Testing ten moments of three boson modes

The a are boson annihilation operators. Does any state have these means?
  (a) ⟨a₂a₃⟩ = 0.4, ⟨a₁a₃³⟩ = 0, ⟨a₁†a₁⟩ = 1.1, ⟨a₂†a₂⟩ = 0.06, ⟨a₃†a₃⟩ = 0.6, ⟨a₃†²a₃²⟩ = 0.1, ⟨a₂†a₁a₃²⟩ = −0.1, ⟨a₁†a₁a₂a₃⟩ = 0.1, ⟨a₁†a₂†a₁a₂⟩ = 0.08, ⟨a₁†a₃†a₁a₃⟩ = 0.32
  (b) ⟨a₂a₃⟩ = 0.66, ⟨a₁a₃³⟩ = 0.3, ⟨a₁†a₁⟩ = 1.28, ⟨a₂†a₂⟩ = 0.06, ⟨a₃†a₃⟩ = 0.28, ⟨a₃†²a₃²⟩ = 0.26, ⟨a₂†a₁a₃²⟩ = 0.3, ⟨a₁†a₁a₂a₃⟩ = 0.2, ⟨a₁†a₂†a₁a₂⟩ = 0.34, ⟨a₁†a₃†a₁a₃⟩ = 0.5
  (c) ⟨a₂a₃⟩ = −0.1, ⟨a₁a₃³⟩ = 0.4, ⟨a₁†a₁⟩ = 0.2, ⟨a₂†a₂⟩ = 0.5, ⟨a₃†a₃⟩ = 0.75, ⟨a₃†²a₃²⟩ = 0.1, ⟨a₂†a₁a₃²⟩ = −0.1, ⟨a₁†a₁a₂a₃⟩ = 0.4, ⟨a₁†a₂†a₁a₂⟩ = 0, ⟨a₁†a₃†a₁a₃⟩ = 0.1
  (d) ⟨a₂a₃⟩ = −0.3, ⟨a₁a₃³⟩ = 0.3, ⟨a₁†a₁⟩ = 1.12, ⟨a₂†a₂⟩ = 1.34, ⟨a₃†a₃⟩ = 0.04, ⟨a₃†²a₃²⟩ = 0.1, ⟨a₂†a₁a₃²⟩ = 0.4, ⟨a₁†a₁a₂a₃⟩ = −0.1, ⟨a₁†a₂†a₁a₂⟩ = 0.96, ⟨a₁†a₃†a₁a₃⟩ = 0.04

(a) For A = x₁·a₁†a₂ + x₂·a₁†a₃† + x₃·a₃² with real x, every state has ⟨A†A⟩ = xᵀMx ≥ 0. Here Mᵢⱼ is the real part of ⟨Oᵢ†Oⱼ⟩, for the operators O in A. The given means are real, so the adjoint of each operator has the same mean:
  M₁₁ = ⟨a₂†a₂⟩ + ⟨a₁†a₂†a₁a₂⟩; M₁₂ = ⟨a₂a₃⟩ + ⟨a₁†a₁a₂a₃⟩; M₁₃ = ⟨a₂†a₁a₃²⟩
  M₂₂ = 1 + ⟨a₁†a₁⟩ + ⟨a₃†a₃⟩ + ⟨a₁†a₃†a₁a₃⟩; M₂₃ = ⟨a₁a₃³⟩
  M₃₃ = ⟨a₃†²a₃²⟩
With the given numbers, M = [[0.14, 0.5, −0.1], [0.5, 3.02, 0], [−0.1, 0, 0.1]]. No principal 2 × 2 minor is negative. Completing squares,
  50xᵀMx = 5(−x₁ + x₃)² + (1/2)(2x₁ + 25x₂)² − (323/2)x₂².

The squared forms are independent, so a negative coefficient makes xᵀMx negative for some x, and no state has these means. For example, A = 4a₁†a₂ − a₁†a₃† + 3a₃² demands 1 + ⟨a₁†a₁⟩ − 8⟨a₂a₃⟩ + 16⟨a₂†a₂⟩ + ⟨a₃†a₃⟩ + 24⟨a₂†a₁a₃²⟩ − 6⟨a₁a₃³⟩ − 8⟨a₁†a₁a₂a₃⟩ + 16⟨a₁†a₂†a₁a₂⟩ + ⟨a₁†a₃†a₁a₃⟩ + 9⟨a₃†²a₃²⟩ ≥ 0, but 1 + 1.1 − 8·0.4 + 16·0.06 + 0.6 + 24·(−0.1) − 8·0.1 + 16·0.08 + 0.32 + 9·0.1 = −0.24.

(b) With the given numbers, M = [[0.4, 0.86, 0.3], [0.86, 3.06, 0.3], [0.3, 0.3, 0.26]]. Completing squares,
  50xᵀMx = (1/13)(15x₁ + 15x₂ + 13x₃)² + (1/455)(35x₁ + 334x₂)² − (3832/35)x₂².

No state has these means: A = 4a₁†a₂ − a₁†a₃† − 3a₃² demands 1 + ⟨a₁†a₁⟩ − 8⟨a₂a₃⟩ + 16⟨a₂†a₂⟩ + ⟨a₃†a₃⟩ − 24⟨a₂†a₁a₃²⟩ + 6⟨a₁a₃³⟩ − 8⟨a₁†a₁a₂a₃⟩ + 16⟨a₁†a₂†a₁a₂⟩ + ⟨a₁†a₃†a₁a₃⟩ + 9⟨a₃†²a₃²⟩ ≥ 0, but 1 + 1.28 − 8·0.66 + 16·0.06 + 0.28 − 24·0.3 + 6·0.3 − 8·0.2 + 16·0.34 + 0.5 + 9·0.26 = −0.48.

(c) With the given numbers, M = [[0.5, 0.3, −0.1], [0.3, 2.05, 0.4], [−0.1, 0.4, 0.1]]. Completing squares,
  20xᵀMx = 2(−x₁ + 4x₂ + x₃)² + (1/2)(4x₁ + 7x₂)² − (31/2)x₂².

No state has these means: A = a₁†a₂ − a₁†a₃† + 3a₃² demands 1 + ⟨a₁†a₁⟩ − 2⟨a₂a₃⟩ + ⟨a₂†a₂⟩ + ⟨a₃†a₃⟩ + 6⟨a₂†a₁a₃²⟩ − 6⟨a₁a₃³⟩ − 2⟨a₁†a₁a₂a₃⟩ + ⟨a₁†a₂†a₁a₂⟩ + ⟨a₁†a₃†a₁a₃⟩ + 9⟨a₃†²a₃²⟩ ≥ 0, but 1 + 0.2 − 2·(−0.1) + 0.5 + 0.75 + 6·(−0.1) − 6·0.4 − 2·0.4 + 0.1 + 9·0.1 = −0.15.

(d) With the given numbers, M = [[2.3, −0.4, 0.4], [−0.4, 2.2, 0.3], [0.4, 0.3, 0.1]]. Completing squares,
  10xᵀMx = (4x₁ + 3x₂ + x₃)² + (1/7)(7x₁ − 16x₂)² − (165/7)x₂².

No state has these means: A = a₁†a₂ + a₁†a₃† − 4a₃² demands 1 + ⟨a₁†a₁⟩ + 2⟨a₂a₃⟩ + ⟨a₂†a₂⟩ + ⟨a₃†a₃⟩ − 8⟨a₂†a₁a₃²⟩ − 8⟨a₁a₃³⟩ + 2⟨a₁†a₁a₂a₃⟩ + ⟨a₁†a₂†a₁a₂⟩ + ⟨a₁†a₃†a₁a₃⟩ + 16⟨a₃†²a₃²⟩ ≥ 0, but 1 + 1.12 + 2·(−0.3) + 1.34 + 0.04 − 8·0.4 − 8·0.3 + 2·(−0.1) + 0.96 + 0.04 + 16·0.1 = −0.3.